Raising a lower bound with T1 and T2 operators, a few at a time: 4 electrons in 5 orbitals of BCl at 3.25 Å

BCl, with its nuclei 3.25 Å apart along z. We keep 4 electrons in 5 localized ROHF/cc-pVDZ orbitals of the triplet, and freeze the other 18. Filled in the mean field: 1 = s(B). Half filled: 2 = pz(Cl), 3 = px(B). Empty: 4 = py(B), 5 = pz(B).

Let a_p and b_p remove an up and a down electron from orbital p, and E_pq = a_p†a_q + b_p†b_q. Then H = Σ h_pq E_pq + ½ Σ (pq|rs) (E_pq E_rs − δ_qr E_ps) is defined by these rounded integrals, with h_pq = h_qp and (pq|rs) = (qp|rs) = (rs|pq). Any others are set to zero. That can drop small repulsion integrals. With that and the rounding, this H is only a model of the active space. Energies are in millihartree.
h11 = −1523, h22 = −1076, h33 = −1262, h44 = −1286, h55 = −1297, h12 = −22, h15 = −39, h25 = 42
(11|11) = 456, (11|22) = 176, (11|33) = 437, (11|44) = 451, (11|55) = 453, (22|22) = 534, (22|33) = 166, (22|44) = 167, (22|55) = 183, (33|33) = 451, (33|44) = 418, (33|55) = 419, (44|44) = 481, (44|55) = 433, (55|55) = 484
(12|12) = 7, (13|13) = 92, (14|14) = 94, (15|15) = 95, (25|25) = 6, (34|34) = 24, (35|35) = 24, (45|45) = 25
(11|12) = 27, (11|15) = 5, (11|25) = −18, (22|12) = −33, (22|15) = 29, (22|25) = 33, (33|12) = 27, (33|15) = 3, (33|25) = −16, (44|12) = 28, (44|15) = 3, (44|25) = −17, (55|12) = 25, (55|15) = 2, (55|25) = −20
(12|15) = −9, (12|25) = −4, (13|23) = 10, (14|24) = 10, (15|25) = 8

E₀ is the lowest energy of this finite-basis H for 4 electrons with total spin 1. ⟨H⟩ is linear in the moments γ_pq = ⟨E_pq⟩ and Γ(pq|rs) = ⟨E_pq E_rs⟩ − δ_qr γ_ps, the spin-free one- and two-electron reduced density matrices (RDMs). As H is real, we can take the state to be real, with γ_pq = γ_qp and Γ(pq|rs) = Γ(rs|pq) = Γ(qp|sr). Minimizing ⟨H⟩ over all values of the moments that meet a chosen set of necessary conditions is a semidefinite program, and gives a lower bound (the variational 2-RDM method, or bootstrap).

Our operators are the excitations E_pq, the triplet excitations M_pq = √6 b_p†a_q, the singlet pairs S_pq = b_q a_p + b_p a_q, the triplet pairs T_pq = √6 a_q a_p, the hole pairs S† and T†, and c_p = √2 a_p and c†. The square roots only clear fractions. Averaging a state over all directions of its spin leaves γ and Γ unchanged, so we always do so, for trial states too. Then γ and Γ determine the averages of our operators' products, through ⟨a_p†a_q⟩ = γ_pq/2, ⟨a_p†b_r†b_s a_q⟩ = [2Γ(pq|rs) + Γ(ps|rq)]/6 and ⟨a_p†a_r†a_s a_q⟩ = [Γ(pq|rs) − Γ(ps|rq)]/6, and the same with a and b exchanged.

The N-representability conditions that we impose are:
- Sum rules, two for the number of electrons and one for the total spin: Σ γ_pp = 4, Σ_r Γ(pq|rr) = 3γ_pq and Σ Γ(pq|qp) = −4.
- The square O†O has ⟨O†O⟩ ≥ 0 for every real combination O of the operators in a chosen basis, so that their moment matrix ⟨A†B⟩ is positive semidefinite. It has a block for each type of operator, and the constant 1 counts as type E. Complete blocks give the P (S, T), Q (S†, T†) and G (E, M) conditions.

For a cubic operator O, the three-body terms cancel in the anticommutator {O†, O} = O†O + OO†, which we take as its square. So ⟨{O†, O}⟩ ≥ 0 is one more condition on the same moments (Erdahl). Cubic operators in the basis get blocks of their own, with entries ⟨{A†, B}⟩. The blocks Ec and Ma hold the products E_pq c_r (spin 1/2) and M_pq a_r (spin 3/2), and if complete they give the T2 condition. Sc and Ta hold S_pq c_r (spin 1/2) and T_pq a_r (spin 3/2), and give T1. Not all are independent, as S_pq c_r + S_qr c_p + S_rp c_q = 0. As in the T2′ condition, block Ec can also take linear operators L′ and L″, through ⟨(O + L′)†(O + L′) + (O + L″)(O + L″)†⟩ ≥ 0. We still write this as ⟨{O†, O}⟩, counting L′ and L″ among O's terms and marking them, as in c1′ and c1″.

This H is small enough to diagonalize, so we do that first. To make a trial state, we take the main kets of the exact lowest state, and optimize and round their amplitudes. This trial state, which we don't normalize, gives an upper bound. In its kets, pq creates the singlet pair a_p†b_q† + a_q†b_p†, pp creates a_p†b_p†, and a lone p creates a_p†.
ψ = 50|11 2 3⟩ − 8|44 2 3⟩ − 8|55 2 3⟩ + |22 3 5⟩ + |44 1 3⟩ + |55 1 3⟩
Its energy is U ≈ −3666.802, and its correlation energy, counted from its first ket, is 32. The orbitals hold 1.90, 1.00, 1.00, 0.05 and 0.05 electrons. By the gap we mean U minus the lower bound, and by a gain or loss a rise or fall of the lower bound. We also use E₀ to judge our progress and decide when to stop.

We start with every linear and quadratic operator in the basis. The bound is then −3686.00.

At each step we look for single operators or small groups that would rule out the current minimizer, and shortlist them, mainly by cheap estimates that use ψ. We try each candidate by solving again, and keep the one that raises the bound most per operator. Those that we show or work through are picked afterwards: the winner, and a sample that favours large gains and violations. Choices are made before rounding, and ties or very near ties are broken arbitrarily. Gains, losses and computed bounds follow from the rounded gaps, so a very small gain or loss shows as zero. Moments, matrix entries, weights and other diagnostics are each rounded from unrounded values, so they can disagree in the last digits, or show as zero when small. Numbers are computed in floating point unless they are called proved. Proved bounds are rounded outwards, and the windows between them come from the printed numbers, as do percentages. By the minimizer we mean the optimal moments, taken near their analytic centre if they aren't unique.

The dual solution is a certificate: it writes ⟨H⟩ as the bound plus nonnegative terms, such as weighted squares. A term's slack is its value in ψ, so the slacks add up to the gap and show where the bound, or ψ, falls short. In a tight certificate, an operator's square can therefore have a large weight only if the operator nearly annihilates ψ. A certificate's split into squares isn't unique, so squares that we quote in different places can come from different splits. If a square averages to −v at the minimizer, forcing it up to zero should raise the bound by about kv²/2, where k is its stiffness. A new operator often gains more than that, since it allows other squares too. One extra solve gives the stiffness of every square: 1/k = gᵀ(∇²Φ)⁻¹g, where g is the gradient of that average with respect to the independent moments, and Φ = −μ Σ log det is the interior-point solver's barrier, summed over the blocks and scalar inequalities, at the central path's point with μ = gap/200.

Step 1. The gap is 19.20. We try 22 candidates, and show 8.
Terms with most slack, taking at most one from each block: the square of E13 + 0.21 E31 + 0.1 E23 + 0.06 E32 + … with weight 88 has 8.1; the square of S33 + 0.53 S55 + 0.46 S44 + 0.35 S11 + … with weight 18 has 2.6.
add | lowest eigenvector of the enlarged matrix | eigenvalue −v | eigenvector's square in ψ | k | kv²/2 | gain
E11c3, E13c1 | 0.9 E13c1 + 0.4 E11c3 | −0.13 | 0.001 | 220 | 1.9 | 0.71
E12c2 | E12c2 | −0.087 | 0.0015 | 790 | 3.0 | 2.36
S15c4, S24c1 | 0.9 S15c4 − 0.3 S24c1 | −0.048 | 0.0085 | 120 | 0.14 | 0.05
S22c3 | S22c3 | −0.13 | 0.005 | 27 | 0.23 | 0.15
S22c5 | S22c5 | −0.21 | 0.005 | 44 | 1.0 | 0.79
S33c1, S55c1 | 0.9 S33c1 − 0.4 S55c1 | −0.17 | 0.040 | 18 | 0.26 | 0.18
S34c1 | S34c1 | −0.063 | 0.050 | 150 | 0.30 | 0.18
S45c1 | S45c1 | −0.015 | 0.0008 | 150 | 0.02 | 0.06
We keep E12c2, which takes two electrons from pz(Cl) and puts one into s(B).

Step 2. The gap is 16.84. We try 53 candidates, and show 4.
Slack in each block or other part of the certificate, leaving out any that rounds to zero: E 10.1, M 0.9, S 4.2, S† 1.5, Ec 0.1.
Gains from some candidates: E11c3 and E13c1 → 0.46; S13c5 → 0.07; S14c5 → 0.02; S15c4 and S45c1 → 0.02.
A larger group can help where its members can't. So when progress is slow, we may also add many of a block's operators at once, and repeatedly drop those that the certificate needs least. Of the groups along the way that are small enough for one step (never over 14) and keep over 15% of the gain that the pruning starts with, we take the one that gains most per operator. Blocks that are hardly violated or lack fewer than four operators are left out. A dash means that the operators added gain too little to be worth pruning, or that pruning left no such group. In block Ec the pruning starts from only 64 of the missing operators.
block | lowest eigenvalue if complete | missing operators | gain from all | group left by pruning | its gain | per operator
Ec | −0.17 | 134 | 10.71 | E11c3, E11c4, E11c5, E13c1, E14c1, E15c1 | 5.18 | 0.86
Ma | −0.082 | 50 | 0.07 | – | – | –
Sc | −0.13 | 50 | 0.79 | S13c4, S14c5 | 0.23 | 0.12
We keep E11c3, E11c4, E11c5, E13c1, E14c1 and E15c1.

Step 3. The gap is 11.66. We try 70 candidates, and show 5.
Gains from some candidates: E23c1 → 0.15; E55c5 → 0.30; c5″ → 0.32; M52a5 → 0.07; S12c5 and S15c2 → 0.32.
We again add many operators at once and prune them. In block Ec the pruning starts from only 64 of the missing operators.
block | lowest eigenvalue if complete | missing operators | gain from all | group left by pruning | its gain | per operator
Ec | −0.20 | 128 | 5.53 | E24c1, E25c2, c5″ | 1.02 | 0.34
Ma | −0.20 | 50 | 0.10 | – | – | –
Sc | −0.34 | 50 | 1.04 | S12c5, S22c1, S22c3, S22c4, S22c5, S55c2 | 0.71 | 0.12
We keep E24c1, E25c2 and c5″.

Step 4. The gap is 10.64. We try 52 candidates, and show 5.
Gains from some candidates: E44c4 → 0.40; E55c5 → 0.34; c4′ → 0.31; M11a2 and M52a5 → 0.01; S12c5 and S15c2 → 0.04.
We again add many operators at once and prune them. In block Ec the pruning starts from only 64 of the missing operators.
block | lowest eigenvalue if complete | missing operators | gain from all | group left by pruning | its gain | per operator
Ec | −0.16 | 125 | 4.51 | E11c2, E12c1, E55c5, c3′ | 0.76 | 0.19
Ma | −0.11 | 50 | 0.02 | – | – | –
Sc | −0.23 | 50 | 0.70 | – | – | –
We keep E44c4, which takes two electrons from py(B) and puts one into py(B).

Step 5. The gap is 10.24. We try 52 candidates, and show 9.
Slack by part: E 2.9, S 3.8, S† 2.9, Ec 0.6.
Terms with most slack: the square of E13 + 0.31 E23 + 0.18 E31 + 0.07 E32 + … with weight 27 has 2.3; the square of S11† + 0.22 S33† + 0.2 S55† + 0.2 S44† + … with weight 75 has 2.3.
The minimizer has Γ(25|52) = 0.19 (−0.02 in ψ; coefficient 6 in ⟨H⟩) and Γ(22|55) = 0.26 (0.05 in ψ). For A = M52a5,
⟨{A†, A}⟩ = 3γ55 − Γ(22|55) − 2Γ(25|52) − 3Γ(55|55) = −0.032
So O = A has ⟨{O†, O}⟩ = −0.032, against 0.0011 in ψ.
Adding M52a5 would give the enlarged matrix the lowest eigenvalue −0.032, whose eigenvector's square has stiffness 3.1, which suggests a gain of less than 0.01. It gains 0.00.
Other candidates:
add | eigenvector | −v | in ψ | k | kv²/2 | gain
E33c2 | E12c2 + 0.1 E15c1 + 0.07 E11c5 + 0.05 E33c2 + … | −0.0031 | 0.0064 | 4800 | 0.02 | 0.04
E53c5 | 0.9 E13c1 + 0.4 E11c3 − 0.1 E53c5 | −0.0054 | 0.0013 | 25000 | 0.36 | 0.25
E55c5 | 0.8 E15c1 + 0.5 E11c5 − 0.2 c5″ − 0.2 E55c5 + … | −0.011 | 0.019 | 3000 | 0.18 | 0.35
c2′ | E12c2 + 0.1 E15c1 + 0.1 E11c5 + 0.09 c2′ + … | −0.0071 | 0.010 | 3300 | 0.08 | 0.10
c4′ | 0.8 E14c1 + 0.4 E11c4 + 0.2 E24c1 + 0.2 c4′ + … | −0.0080 | 0.0020 | 10000 | 0.32 | 0.28
c3″ | 0.9 E13c1 + 0.5 E11c3 − 0.1 c3″ | −0.0058 | 0.0075 | 25000 | 0.42 | 0.26
c4″ | 0.8 E14c1 + 0.5 E11c4 + 0.3 E24c1 − 0.1 c4″ + … | −0.0043 | 0.0041 | 16000 | 0.15 | 0.17
S12c5, S15c2, S55c2 | 0.8 S12c5 − 0.6 S15c2 + 0.2 S55c2 | −0.17 | 0.17 | 10 | 0.14 | 0.13
We keep E55c5, which takes two electrons from pz(B) and puts one into pz(B). The new certificate has E55c5 in the square of E15c1 + 0.6 E11c5 − 0.25 E12c2 − 0.21 E55c5 + …, with weight 28.

Step 6. The gap is 9.89. We try 69 candidates, and show 7.
The minimizer has Γ(11|33) = 0.9437 (1.90 in ψ), γ11 = 1.7585, γ33 = 0.57, Γ(11|11) = 1.6815 and Γ(13|31) = −0.5296. For O = E13c1 + 0.54 E11c3 − 0.1 c3″,
⟨{O†, O}⟩ = [2γ11 − Γ(11|11) + Γ(11|33) + 2Γ(13|31)] + 0.2916[2γ11 + 2Γ(11|11)] + 0.01[2 − γ33] − 1.08[γ11 + Γ(11|11)] + 0.2[γ11 + Γ(13|31)] − 0.108[2γ11 − Γ(11|33)] = 1.7200 + 2.0062 + 0.0143 − 3.7152 + 0.2458 − 0.2779 = −0.0068, against 0.0073 in ψ.
Adding c3″ would give eigenvalue −0.0054 and stiffness 26000, so we expect 0.38. It gains 0.24.
Other candidates:
add | eigenvector | −v | in ψ | k | kv²/2 | gain
E22c5 | 0.8 E15c1 + 0.5 E11c5 − 0.2 c5″ + 0.1 E22c5 + … | −0.0030 | 0.010 | 8700 | 0.04 | 0.11
c4′ | 0.9 E14c1 + 0.4 E11c4 + 0.2 E24c1 + 0.2 c4′ + … | −0.0081 | 0.0015 | 9400 | 0.31 | 0.28
S12c3, S22c3, S25c3 | S22c3 + 0.3 S12c3 − 0.1 S25c3 | −0.064 | 0.087 | 21 | 0.04 | 0.06
S12c5, S22c1, S55c2 | 0.9 S12c5 − 0.5 S22c1 + 0.2 S55c2 | −0.073 | 0.15 | 47 | 0.13 | 0.16
S22c3 | S22c3 | −0.036 | 0.0046 | 31 | 0.02 | 0.01
S22c5 | S22c5 | −0.037 | 0.0046 | 35 | 0.02 | 0.07
We keep c4′.

Step 7. The gap is 9.61. We try 69 candidates, and show 9.
(a) The minimizer has Γ(11|33) = 0.8724 (1.90 in ψ), γ11 = 1.7632, γ33 = 0.54, Γ(11|11) = 1.6883 and Γ(13|31) = −0.4924. For O = E13c1 + 0.52 E11c3 − 0.1 E33c3,
⟨{O†, O}⟩ = [2γ11 − Γ(11|11) + Γ(11|33) + 2Γ(13|31)] + 0.2704[2γ11 + 2Γ(11|11)] + 0.01γ33 − 1.04[γ11 + Γ(11|11)] + 0.2[Γ(11|33) + Γ(13|31)] − 0.104Γ(11|33) = 1.7257 + 1.8666 + 0.0054 − 3.5896 + 0.0760 − 0.0907 = −0.0066, against 0.0057 in ψ.
Adding E33c3 would give eigenvalue −0.0058 and stiffness 24000, so we expect 0.40. It gains 0.26.
(b) For O = E13c1 + 0.48 E11c3 + 0.1 c3′,
⟨{O†, O}⟩ = [2γ11 − Γ(11|11) + Γ(11|33) + 2Γ(13|31)] + 0.2304[2γ11 + 2Γ(11|11)] + 0.01γ33 − 0.96[γ11 + Γ(11|11)] + 0.2Γ(13|31) + 0.096Γ(11|33) = 1.7257 + 1.5905 + 0.0054 − 3.3134 − 0.0985 + 0.0838 = −0.0065, against 0.0057 in ψ.
Adding c3′ would give eigenvalue −0.0059 and stiffness 22000, so we expect 0.38. It gains 0.26.
(c) The minimizer has Γ(22|33) = 0.52 (1.00 in ψ). For A = S22c3,
⟨{A†, A}⟩ = 8 − 8γ22 − 4γ33 + 4Γ(22|22) + 4Γ(22|33) = −0.053
So O = A has ⟨{O†, O}⟩ = −0.053, against 0.0046 in ψ.
Adding S22c3 would give eigenvalue −0.053 and stiffness 32, so we expect 0.04. It gains 0.03.
Gains from other candidates: E12c1 → 0.06; E21c2, E51c5 and c1′ → 0.54; E31c2 → 0.03; E34c3 → 0.09; E53c5 → 0.22; c3″ → 0.25.
We keep E33c3, which takes two electrons from px(B) and puts one into px(B).

Step 8. The gap is 9.35. We try 69 candidates, and show 7.
The minimizer has Γ(11|33) = 0.92 (1.90 in ψ). For A = E13c1, B = E11c3, C = E23c1 and D = E33c3,
⟨{A†, A}⟩ = 2γ11 − Γ(11|11) + Γ(11|33) + 2Γ(13|31) = 1.742
⟨{A†, B}⟩ = −γ11 − Γ(11|11) = −3.473, ⟨{B†, B}⟩ = 2γ11 + 2Γ(11|11) = 6.946
⟨{A†, C}⟩ = 2γ12 − Γ(11|12) + 2Γ(13|32) = −0.121, ⟨{B†, C}⟩ = −γ12 − Γ(11|12) − Γ(13|32) = 0.164, ⟨{C†, C}⟩ = 2γ22 − Γ(11|22) + Γ(11|33) + 2Γ(23|32) = 0.093
⟨{A†, D}⟩ = −Γ(11|33) − Γ(13|31) = −0.413, ⟨{B†, D}⟩ = Γ(11|33) = 0.92, ⟨{C†, D}⟩ = −Γ(12|33) − Γ(13|32) = 0.07, ⟨{D†, D}⟩ = γ33 = 0.56
So O = A + 0.5B + 0.4C − 0.1D has ⟨{O†, O}⟩ = −0.020, against 0.011 in ψ.
Adding E23c1 would give eigenvalue −0.015 and stiffness 780, so we expect 0.09. It gains 0.17.
Other candidates:
add | eigenvector | −v | in ψ | k | kv²/2 | gain
E11c2, E12c1 | 0.7 E15c1 − 0.4 E12c2 + 0.4 E11c5 − 0.4 E12c1 + … | −0.013 | 0.0060 | 380 | 0.03 | 0.18
E21c2, E51c5, c1′ | 0.8 E15c1 + 0.4 E11c5 − 0.3 E55c5 + 0.2 E51c5 + … | −0.031 | 0.076 | 360 | 0.17 | 0.51
E21c2, c1′ | 0.8 E15c1 + 0.5 E11c5 − 0.2 E55c5 + 0.1 E21c2 + … | −0.022 | 0.051 | 950 | 0.23 | 0.47
c1″ | 0.8 E15c1 + 0.5 E11c5 − 0.2 c5″ − 0.2 c1″ + … | −0.0072 | 0.021 | 2700 | 0.07 | 0.16
S22c3 | S22c3 | −0.065 | 0.0046 | 32 | 0.07 | 0.07
S22c5 | S22c5 | −0.042 | 0.0046 | 38 | 0.03 | 0.07
We keep E21c2 and c1′. The new certificate has E21c2 in the square of E15c1 + 0.57 E11c5 − 0.23 E12c2 − 0.2 c5″ − 0.1 E25c2 + 0.06 E21c2 + …, with weight 32, and its cross terms with E21c2 supply −2.4 of the coefficient −8 of Γ(12|25) in ⟨H⟩.

Step 9. The gap is 8.88. We try 51 candidates, and show 8.
The minimizer has γ55 = 0.28 (0.05 in ψ) and Γ(12|51) = 0.16 (0.00 in ψ; coefficient −18 in ⟨H⟩). For A = S12c5, B = S22c1 and C = S55c2,
⟨{A†, A}⟩ = 4 − 2γ11 − 2γ22 − 2γ55 + 2Γ(11|22) + Γ(11|55) + 2Γ(12|21) + Γ(22|55) = 0.14
⟨{A†, B}⟩ = 2γ25 + 2Γ(12|51) − 2Γ(22|25) = 0.306, ⟨{B†, B}⟩ = 8 − 4γ11 − 8γ22 + 4Γ(11|22) + 4Γ(22|22) = 0.45
⟨{A†, C}⟩ = 2γ15 − 2Γ(12|25) − 2Γ(15|22) − 2Γ(15|55) = −0.26, ⟨{B†, C}⟩ = −4Γ(15|25) = 0.05, ⟨{C†, C}⟩ = 8 − 4γ22 − 8γ55 + 4Γ(22|55) + 4Γ(55|55) = 2.83
So O = A − 0.6B + 0.1C has ⟨{O†, O}⟩ = −0.095, against 0.081 in ψ.
Adding S12c5, S22c1 and S55c2 would give eigenvalue −0.068 and stiffness 35, so we expect 0.08. They gain 0.08, though none of them helps alone.
Other candidates:
add | eigenvector | −v | in ψ | k | kv²/2 | gain
E11c1 | 0.8 E15c1 + 0.5 E11c5 + 0.2 c1′ − 0.1 E11c1 + … | −0.0025 | 0.023 | 6900 | 0.02 | 0.07
E11c2, E12c1 | 0.7 E12c1 + 0.4 E11c2 − 0.4 E15c1 + 0.4 E12c2 + … | −0.063 | 0.0058 | 70 | 0.14 | 0.25
E23c1 | 0.8 E13c1 + 0.4 E23c1 + 0.4 E11c3 − 0.1 E33c3 | −0.024 | 0.011 | 590 | 0.17 | 0.32
E32c1 | 0.9 E13c1 + 0.5 E11c3 − 0.09 E33c3 + 0.04 E32c1 | −0.0017 | 0.0053 | 17000 | 0.02 | 0.06
S14c5 | S14c5 | −0.0028 | 0.00076 | 330 | <0.01 | 0.01
S22c3 | S22c3 | −0.084 | 0.0046 | 30 | 0.11 | 0.09
S22c5 | S22c5 | −0.048 | 0.0046 | 35 | 0.04 | 0.05
We keep E23c1, which takes two electrons from s(B) and px(B) and puts one into pz(Cl). The new certificate has E23c1 in the square of E13c1 + 0.51 E11c3 + 0.17 E23c1 − 0.12 E33c3, with weight 40.

With 17 operators added, the bound is −3675.36 and the gap is 8.56. We stop here, after trying two more steps and undoing them, because they gain little per operator. The first one's best candidate, c3′, would gain only 0.12. Adding many operators at once and pruning them gives no better small group.

To judge what completing one block would gain, we can add up kv²/2 over the negative eigenvectors that it would have at the last minimizer:
block | lowest eigenvalue | Σ kv²/2 | gain
Ec | −0.088 | 0.83 | 2.43
Ma | 0.071 | 0 | 0.00
Sc | −0.16 | 0.22 | 0.32
Ta | 0.22 | 0 | 0.00
Completing every cubic block would leave a gap of 5.97.

The sum-of-squares certificate for the conditions that we chose, rounded to rational numbers and verified in exact arithmetic, proves E₀ ≥ −3675.37. These are some of its main squares:
weight | operator | slack
90 | S11† + 0.21 S33† + 0.2 S55† + 0.2 S44† + … | 2.4
22 | S55 + 0.21 S11 + 0.13 S44 + 0.1 S33 + … | 0.1
20 | S44 + 0.18 S11 + 0.12 S12 + 0.1 S33 + … | 0.1
40 | E13c1 + 0.51 E11c3 + 0.17 E23c1 − 0.12 E33c3 | 0.4
34 | E14c1 + 0.5 E11c4 + 0.26 E24c1 − 0.16 E44c4 + … | 0.1
33 | E15c1 + 0.58 E11c5 − 0.28 E12c2 − 0.21 c5″ + … | 0.8
To see why E13c1 and E11c3 go together, note that E13c1|11 2 3⟩ = −0.5 E11c3|11 2 3⟩. So this ket of ψ is annihilated by E13c1 + 0.5 E11c3. Its square averages to less than 0.001 in ψ, against 1.9 for E13c1 alone.
Note that (E14c1)†|11 2 3⟩ = −0.5 (E11c4)†|11 2 3⟩. So this ket of ψ is annihilated by the adjoint of E14c1 + 0.5 E11c4. Its square averages to 0.001 in ψ, against 1.9 for E14c1 alone.
Note that (E15c1)†|11 2 3⟩ = −0.5 (E11c5)†|11 2 3⟩. So this ket of ψ is annihilated by the adjoint of E15c1 + 0.5 E11c5. Its square averages to 0.001 in ψ, against 1.9 for E15c1 alone.

With the trial state, we have proved −3675.37 ≤ E₀ ≤ −3666.80, a window of 8.57, or 27% of ψ's correlation energy. Our earlier diagonalization gave E₀ ≈ −3667.02, so the lower bound is off by 8.35 and the upper by 0.22.